Three-spin clusters in a Heisenberg magnet on a graph of nine sites and eleven bonds

Site i has spin sᵢ and spin vector Sᵢ (ħ = 1). Enclose the lowest eigenvalue E₀ of
  (a) H = 3S₁·S₂ + S₁·S₃ + 2S₂·S₄ + S₃·S₄ + S₃·S₅ + 2S₄·S₆ + S₄·S₇ + S₅·S₇ + 2S₅·S₈ + 3S₆·S₉ + S₇·S₉, with all spins 1/2
  (b) H = −S₁·S₂ − S₁·S₃ + 3S₂·S₄ − S₃·S₄ − S₃·S₅ + 3S₄·S₆ − S₄·S₇ − S₅·S₇ + S₅·S₈ − S₆·S₉ − S₇·S₉, with all spins 1/2

Bounds are rounded outwards (lower ones down, upper ones up). Percentages come from the rounded numbers as printed.

(a) Giving each term its own lowest eigenvalue, E₀ ≥ −27/2. On the doublets of three spins ½, the swaps 2Sᵢ·Sⱼ + ½ act as reflections in mirrors 60° apart. So a cluster with couplings u, v, w has the levels −(u + v + w)/4 ± R/2, with R² = u² + v² + w² − uv − uw − vw, and a quartet at (u + v + w)/4. Split H into these parts:
  S₁·S₂ + S₁·S₃ has R² = 1 + 1 − 1 = 1, minimum −1
  2S₁·S₂ + 2S₂·S₄ has R² = 4 + 4 − 4 = 4, minimum −2
  S₃·S₄ + S₄·S₇ has R² = 1, minimum −1
  S₃·S₅ + S₅·S₈ has R² = 1, minimum −1
  2S₄·S₆ + 2S₆·S₉ has R² = 4, minimum −2
  S₅·S₇ + S₅·S₈ has R² = 1, minimum −1
  S₆·S₉ + S₇·S₉ has R² = 1, minimum −1
The shared terms add up: 1 + 2 = 3 for S₁·S₂; 1 + 1 = 2 for S₅·S₈; 2 + 1 = 3 for S₆·S₉. So E₀ ≥ −9.

For an upper bound, take −2a + 3b + 2c − 2d, where a = (1,2)(3,4)(5,7)(6,9), b = (1,2)(4,7)(5,8)(6,9), c = (1,2)(4,6)(5,8)(7,9), d = (1,3)(2,4)(5,8)(6,9) are products of singlets (↑↓ − ↓↑)/√2, with the free spin up. Between two of them, Sᵢ·Sⱼ is −3/4 or 3/4 times the overlap if their bonds link i to j in an odd or even number of steps, and otherwise 0. So
  ⟨a|H|a⟩ = (3/4)(−3 − 1 − 1 − 3) = −6
  ⟨a|b⟩ = −1/4, ⟨a|H|b⟩ = (−3/16)(−3 − 1 − 1 − 1 − 1 − 2 − 3) = 9/4
  ⟨a|c⟩ = −1/8, ⟨a|H|c⟩ = (−3/32)(−3 − 1 − 1 − 2 − 1 − 1 − 2 − 3 − 1) = 45/32
  ⟨a|d⟩ = 1/4, ⟨a|H|d⟩ = (3/16)(−3 − 1 − 2 − 1 − 1 − 2 − 3) = −39/16
  ⟨b|H|b⟩ = (3/4)(−3 − 1 − 2 − 3) = −27/4
  ⟨b|c⟩ = 1/2, ⟨b|H|c⟩ = (3/8)(−3 − 2 − 1 − 2 − 3 − 1) = −9/2
  ⟨b|d⟩ = −1/4, ⟨b|H|d⟩ = (−3/16)(−3 − 1 − 2 − 1 − 1 − 2 − 3) = 39/16
  ⟨c|H|c⟩ = (3/4)(−3 − 2 − 2 − 1) = −6
  ⟨c|d⟩ = −1/8, ⟨c|H|d⟩ = (−3/32)(−3 − 1 − 2 − 1 − 2 − 1 − 2 − 3 − 1) = 3/2
  ⟨d|H|d⟩ = (3/4)(−1 − 2 − 2 − 3) = −6
and ⟨H⟩ = [4·(−6) − 12·(9/4) − 8·(45/32) + 8·(−39/16) + 9·(−27/4) + 12·(−9/2) − 12·(39/16) + 4·(−6) − 8·(3/2) + 4·(−6)]/[4 − 12·(−1/4) − 8·(−1/8) + 8·(1/4) + 9 + 12·(1/2) − 12·(−1/4) + 4 − 8·(−1/8) + 4] = −1143/148 ≤ −7.7229.

Hence −9 ≤ E₀ ≤ −7.7229, a gap of 17% of the trial energy's depth below the spectrum's mean (at 0). Numerically (uncertified) E₀ ≈ −8.0981, so the lower bound has 71% of the slack.

(b) Term by term, E₀ ≥ −29/4. Split H into these parts:
  −S₁·S₂ ≥ −1/4
  −S₁·S₃ ≥ −1/4
  −S₃·S₄ ≥ −1/4
  −S₄·S₇ ≥ −1/4
  −S₆·S₉ ≥ −1/4
  −S₇·S₉ ≥ −1/4
  3S₂·S₄ + 3S₄·S₆ has R² = 9 + 9 − 9 = 9, minimum −3
  −S₃·S₅ + (1/2)S₅·S₈ has R² = 1 + 1/4 + 1/2 = 7/4, minimum 1/8 − √7/4
  −S₅·S₇ + (1/2)S₅·S₈ has R² = 7/4, minimum 1/8 − √7/4
Here 1/2 + 1/2 = 1 for S₅·S₈. So E₀ ≥ −17/4 − √7/2 ≥ −5.5729.

For an upper bound, take the state with
  S₂ + S₆ (spin 1) and S₄ coupled to spin 1/2 up, with scalar product −1 and ⟨S₂ᶻ⟩ = ⟨S₆ᶻ⟩ = 1/3, ⟨S₄ᶻ⟩ = −1/6
  S₅ + S₇ (spin 1) and S₈ coupled to spin 1/2 up, with scalar product −1 and ⟨S₅ᶻ⟩ = ⟨S₇ᶻ⟩ = 1/3, ⟨S₈ᶻ⟩ = −1/6
  S₁ᶻ = S₃ᶻ = S₉ᶻ = 1/2
In a group of sites at its largest spin p, Sᵢ acts as sᵢ/p times the group's spin, and an inner bond gives sᵢsⱼ. The moments follow from a rule: if spins p and q are coupled to total spin S with Sᶻ = S, the first has the mean z component [S(S+1) + p(p+1) − q(q+1)]/(2S + 2). A bond between separate factors of the state gives ⟨Sᵢᶻ⟩⟨Sⱼᶻ⟩. This gives ⟨H⟩ = −(1/2)·(1/3) − (1/2)·(1/2) + 3·(−1/2) − (1/2)·(−1/6) − (1/2)·(1/3) + 3·(−1/2) − (−1/6)·(1/3) − 1/4 − 1/2 − (1/3)·(1/2) − (1/3)·(1/2) = −163/36 ≤ −4.5277.

Hence −5.5729 ≤ E₀ ≤ −4.5277, a gap of 23% of the trial energy's depth below the spectrum's mean (at 0). Numerically E₀ ≈ −4.7752, so the lower bound has 76% of the slack.